Two strictly correlated electrons in a double dot

In continuous three-dimensional space, the density ρ is a sum of normalized Gaussians ∝ exp(−a|r − R|²) with centres R on the z axis: weight 1.5 with a = 1 at z = 0 and weight 0.5 with a = 4 at z = 2. At distance d the two electrons repel with 1/d. V is the least mean repulsion of any plan, a joint distribution of their positions with density ρ.

Bounds on V are rounded outwards (lower ones down, upper ones up). Percentages come from the printed numbers.

Let s be the distance from the z axis. Each electron has ⟨z⟩ = 0.5, a variance of 1.156 in z, and ⟨s²⟩ = 0.8125. The mean d² is at most about 4(1.156 + 0.8125), which would need a fixed centre of mass. As 1/d is falling and convex in d², V ≥ 0.356, which misses by 7.9% of V (in percentages, the best upper bound below stands for V). Independent electrons would repel by 0.734 (uncertified).

Putting them on opposite sides of the axis keeps ρ and maximizes d² = (z − z′)² + (s + s′)², which leaves a transport problem in the half-plane of (z, s). On a mesh, a plan that pairs cells gives an upper bound. A bilinear Kantorovich potential with u(r) + u(r′) ≤ 1/d everywhere gives V ≥ ∫ρu. Both allow for the curvature of 1/d, at most 2/d³, inside the cells, and for the density beyond the mesh.
cells | V ≥ | V ≤ | gap/V | time
18×6 | 0.344 | 0.393 | 13% | 0.2 s
30×10 | 0.3771 | 0.3883 | 2.9% | 0.3 s
48×16 | 0.3837 | 0.3871 | 0.88% | 2 s
72×24 | 0.38539 | 0.38659 | 0.31% | 10 s
108×36 | 0.38589 | 0.38641 | 0.13% | 110 s

Moving the dots, with their shapes fixed (72×24 cells):
centres | V ≥ | V ≤
0, 0.5 | 0.4943 | 0.4962
0, 1 | 0.4601 | 0.4618
0, 3 | 0.3334 | 0.3345

The rest is uncertified, from the finest mesh. For an electron at a given z, the table has the density per unit length, the mean number to its left, its partner's mean position and distance, u on and off the axis, and half the Hartree potential on the axis, which an independent partner would give. Only the potentials' slopes are comparable.
z | per length | number to the left | partner's z | distance | u, s = 0 | u, s = 0.8 | ½v_H
−1 | 0.31 | 0.12 | 1.3 | 2.7 | 0.166 | 0.145 | 0.72
−0.5 | 0.66 | 0.36 | 1.6 | 2.6 | 0.232 | 0.205 | 0.88
0 | 0.85 | 0.75 | 1.4 | 2.5 | 0.306 | 0.264 | 0.97
0.5 | 0.66 | 1.14 | −0.3 | 2.5 | 0.353 | 0.271 | 0.95
1 | 0.32 | 1.38 | −0.6 | 2.5 | 0.291 | 0.233 | 0.88
1.5 | 0.30 | 1.51 | −0.7 | 2.7 | 0.228 | 0.182 | 0.90
2 | 0.58 | 1.75 | −0.4 | 2.7 | 0.165 | 0.125 | 0.94
2.5 | 0.21 | 1.96 | 0.1 | 2.6 | 0.094 | 0.062 | 0.72

The plan has a correlation coefficient of −0.66 along the axis and −0.79 across it. Its mean d² is 6.7457, against the limit of 7.87, and d has mean 2.5943 and spread 0.12. With 1.38 electrons below z = 1, both lie on one side of it with probability 0.38; the least possible is 0.38, and independence gives 0.57.